Gap of a frustration-free condensate with 3 modes

N bosons with annihilators a, b, c have the Hamiltonian H/N, where H = B₁†B₁ + B₂†B₂ + 2B₃†B₃ and
B₁ = ab − 2bc
B₂ = ac − 2c²
B₃ = b² − 4c²
Bound the least nonzero level Δ as N → ∞.

All bounds are rounded outwards (lower ones down, upper ones up). The percentage width comes from the printed bounds.

H is a sum of positive terms hᵢⱼ, one for each pair of particles. On monomials in the creation operators it acts by differentiation, and is an integer matrix. Two particles: H = [[1,−2], [−2,4]] on ab,bc; H = [[1,0,−4], [0,4,−16], [−2,−16,72]] on ac,b²,c²; and H = 0 on any other pair. So a pair term has norm at most 75.679.

Upper bounds. A condensate φ on which every B vanishes has zero energy. Move one boson to an eigenvector of the weighted sum of ∇B∇Bᵀ/|φ|². That state is an eigenstate of H/N up to an error of order 1/√N, so each nonzero eigenvalue x is at least Δ. For example, by amplitudes a:b:c,
1:0:0 has [[0,0,0], [0,1,0], [0,0,1]], x(x − 1)² = 0, so Δ ≤ 1.
2:2:1 has [[5,0,−10], [0,32,−64], [−10,−64,148]]/9, x(9x² − 185x + 160) = 0, so Δ ≤ 0.9047.

Lower bounds. H² sums products of pair terms that coincide (≥ 0), share one particle (T) or are disjoint (R ≥ 0). If T + tR ≥ κH for n particles and some fixed t, averaging over the n-subsets of N particles gives T + tR(n − 3)/(N − 3) ≥ κH(N − 2)/(n − 2). For large N the left side is at most H², so Δ ≥ κ/(n − 2). For n = 3, κ is the least generalized eigenvalue away from the zero mode. On the classes of connected states on which H acts:
a²b,abc,b³,bc²: H = [[2,−2,0,0], [−4,6,0,−8], [0,0,12,−16], [0,−4,−48,80]], T = [[2,−6,0,16], [−12,42,192,−376], [0,32,96,−256], [16,−188,−768,1712]], κ³ − 20κ² − 157κ + 232 = 0, κ = −7.029
a²c,ab²,ac²,b²c,c³: H = [[2,0,−4,0,0], [0,6,−16,−4,0], [−4,−16,74,0,−12], [0,−4,0,12,−48], [0,0,−4,−16,216]], T = [[2,0,−12,0,48], [0,26,−64,−52,384], [−12,−64,330,192,−2604], [0,−52,192,616,−7296], [16,128,−868,−2432,31128]], 39κ⁴ − 6015κ³ + 56249κ² − 146753κ + 76928 = 0, κ = 0.6962
That proves nothing.
For n = 4, t = 1, κ is the least generalized eigenvalue away from the zero mode. On the classes of connected states on which H acts:
a³b,a²bc,ab³,abc²,b³c,bc³: H = [[3,−2,0,0,0,0], [−6,8,0,−8,0,0], [0,0,15,−16,−6,0], [0,−8,−48,83,0,−18], [0,0,−6,0,24,−48], [0,0,0,−6,−48,228]], T + R = [[6,−12,0,16,0,0], [−36,92,192,−416,0,144], [0,64,198,−352,−204,576], [48,−416,−1056,2318,960,−4692], [0,0,−204,320,2040,−8448], [0,48,576,−1564,−8448,37992]], κ = −5.381
the 8 states connected to a³c: κ = −6.937
That proves nothing.

Lower bounds on Δ as n grows. Knabe's version uses only the n-particle gap ε and the pair term's norm, and the other columns are κ/(n − 2):
n | largest matrix | gap ε of H ≥ | Knabe (ε − 75.679)/(n − 2) | t = 0 | t = 1 | t = 100 | seconds
3 | 5 | 2.095 | none | fails (≈ −7.0) | fails (≈ −7.0) | fails (≈ −7.0) | 0.01
4 | 8 | 2.235 | none | fails (≈ −4.6) | fails (≈ −3.5) | fails (≈ −0.055) | 0.01
5 | 11 | 2.53 | none | fails (≈ −3.1) | fails (≈ −1.8) | 0.349 | 0.01
7 | 19 | 3.398 | none | fails (≈ −1.5) | fails (≈ −0.61) | 0.643 | 0.02
10 | 35 | 5.224 | none | fails (≈ −0.73) | fails (≈ −0.078) | 0.832 | 0.03
15 | 71 | 9.386 | none | fails (≈ −0.32) | 0.291 | 0.892 | 0.05
25 | 181 | 19.56 | none | fails (≈ −0.072) | 0.589 | 0.8994 | 0.2

So 0.8994 ≤ Δ ≤ 0.9047, a width of 0.59% of the upper bound. A worst state (uncertified) at n = 25, t = 100 has mean composition 45:44:11%, against 44:44:11% (100% in all before rounding) for the best condensate above.